Which solvable potential comes closest to the field of a Gaussian charge?

In the continuum in three dimensions, H = −½∇² + V(r) in atomic units, with V(r) = −erf(3r)/r. With n radial nodes, bound the levels (n = 0, ℓ = 0), (n = 1, ℓ = 0), (n = 0, ℓ = 2) and (n = 2, ℓ = 0) by pointwise comparison with solvable potentials. Errors, in brackets, are relative to the binding energy.

Bounds are rounded outwards (lower ones down, upper ones up). Errors and the gap come from the printed numbers.

Let U be V plus the centrifugal term. If U − W ≥ c everywhere, min–max puts each level above c plus W's level, and U − W ≤ c puts it below. Each c is proved in interval arithmetic, for rounded parameters. Only some of the forms tried are listed. On each side the last is the best, leaving aside any that barely improves on a simpler one. Errors are measured from the middle of the node count's interval.

For n = 0, ℓ = 0, U = −erf(3r)/r, and a validated node count gives −0.4472 < E < −0.4471.
- The Coulomb form, W = ½[s(s − 1)/r² − b/r], has the level ½[−b²/(2n + 2s)²]. With s = 1 and b = 2: W = −1/r and U − W ≥ 0, tightest at r = ∞. Adding ½[−(2/2)²] ≈ −0.5000 gives E ≥ −0.500 (12%).
- From below, the search found no gain from moving s away from 1 in the Coulomb form.
- The oscillator form, W = ½[s(s − 1)/r² + b²r²], has the level ½[b(4n + 2s + 1)]. With s = 1 and b = 0.29: W = 0.04205r² and U − W ≤ −0.6571, tightest at r ≈ 2.3. Adding ½[0.29·3] ≈ 0.4350 gives E ≤ −0.222 (50%).
- Kratzer, with s = 1.18 and b = 2.28: W = 0.1062/r² − 1.14/r and U − W ≤ 0.0462, tightest at r ≈ 1.5. Adding ½[−(2.28/2.36)²] ≈ −0.4667 gives E ≤ −0.420 (6.1%).
- From above, the search found no gain from moving s away from 1 in the oscillator form.
The gap is 18%. This is how far the two best curves lie from U:
r | 0.35 | 0.77 | 1.5 | 2.6 | 4.1
probability inside r | 2% | 15% | 50% | 85% | 98%
Coulomb, below | 0.393 | 0.001 | 1×10⁻¹⁰ | under 10⁻¹² | under 10⁻¹²
Kratzer, above | 0.120 | 0.042 | 0.00007 | 0.008 | 0.018

For n = 1, ℓ = 0, U = −erf(3r)/r, and a validated node count gives −0.11819 < E < −0.11818.
- Coulomb, with s = 1 and b = 2: W = −1/r and U − W ≥ 0, tightest at r = ∞. Adding ½[−(2/4)²] ≈ −0.12500 gives E ≥ −0.1250 (5.8%).
- Oscillator, with s = 1 and b = 0.0237: W = 0.000280845r² and U − W ≤ −0.1237, tightest at r ≈ 12. Adding ½[0.0237·7] ≈ 0.0830 gives E ≤ −0.040 (66%).
- Kratzer, with s = 1.15 and b = 2.06: W = 0.08625/r² − 1.03/r and U − W ≤ 0.00261, tightest at r ≈ 5.7. Adding ½[−(2.06/4.3)²] ≈ −0.11475 gives E ≤ −0.1121 (5.1%).

For n = 0, ℓ = 2, U = −erf(3r)/r + 3/r², and a validated node count gives −0.0555555309 < E < −0.0555555308.
- Coulomb, with s = 3 and b = 2: W = 3/r² − 1/r and U − W ≥ 0, tightest at r = ∞. Adding ½[−(2/6)²] ≈ −0.0555555556 gives E ≥ −0.055555556 (0.000045%).
- Oscillator, with s = 3 and b = 0.0229: W = 3/r² + 0.000262205r² and U − W ≤ −0.12096, tightest at r ≈ 12. Adding ½[0.0229·7] ≈ 0.08015 gives E ≤ −0.0408 (27%).
- Kratzer, with s = 3.04 and b = 2.04: W = 3.1008/r² − 1.02/r and U − W ≤ 0.000993, tightest at r ≈ 10. Adding ½[−(2.04/6.08)²] ≈ −0.056289 gives E ≤ −0.05529 (0.48%).

For n = 2, ℓ = 0, U = −erf(3r)/r, and a validated node count gives −0.05352 < E < −0.05351.
- Coulomb, with s = 1 and b = 2: W = −1/r and U − W ≥ 0, tightest at r = ∞. Adding ½[−(2/6)²] ≈ −0.05556 gives E ≥ −0.0556 (3.9%).
- Oscillator, with s = 1 and b = 0.00608: W = 0.0000184832r² and U − W ≤ −0.04996, tightest at r ≈ 30. Adding ½[0.00608·11] ≈ 0.03344 gives E ≤ −0.0165 (69%).
- Kratzer, with s = 1.15 and b = 2.04: W = 0.08625/r² − 1.02/r and U − W ≤ 0.00116, tightest at r ≈ 8.6. Adding ½[−(2.04/6.3)²] ≈ −0.05243 gives E ≤ −0.0512 (4.3%).

By these comparisons, the step from (n = 1, ℓ = 0) up to (n = 0, ℓ = 2) is between 0.056 and 0.070, which proves their order.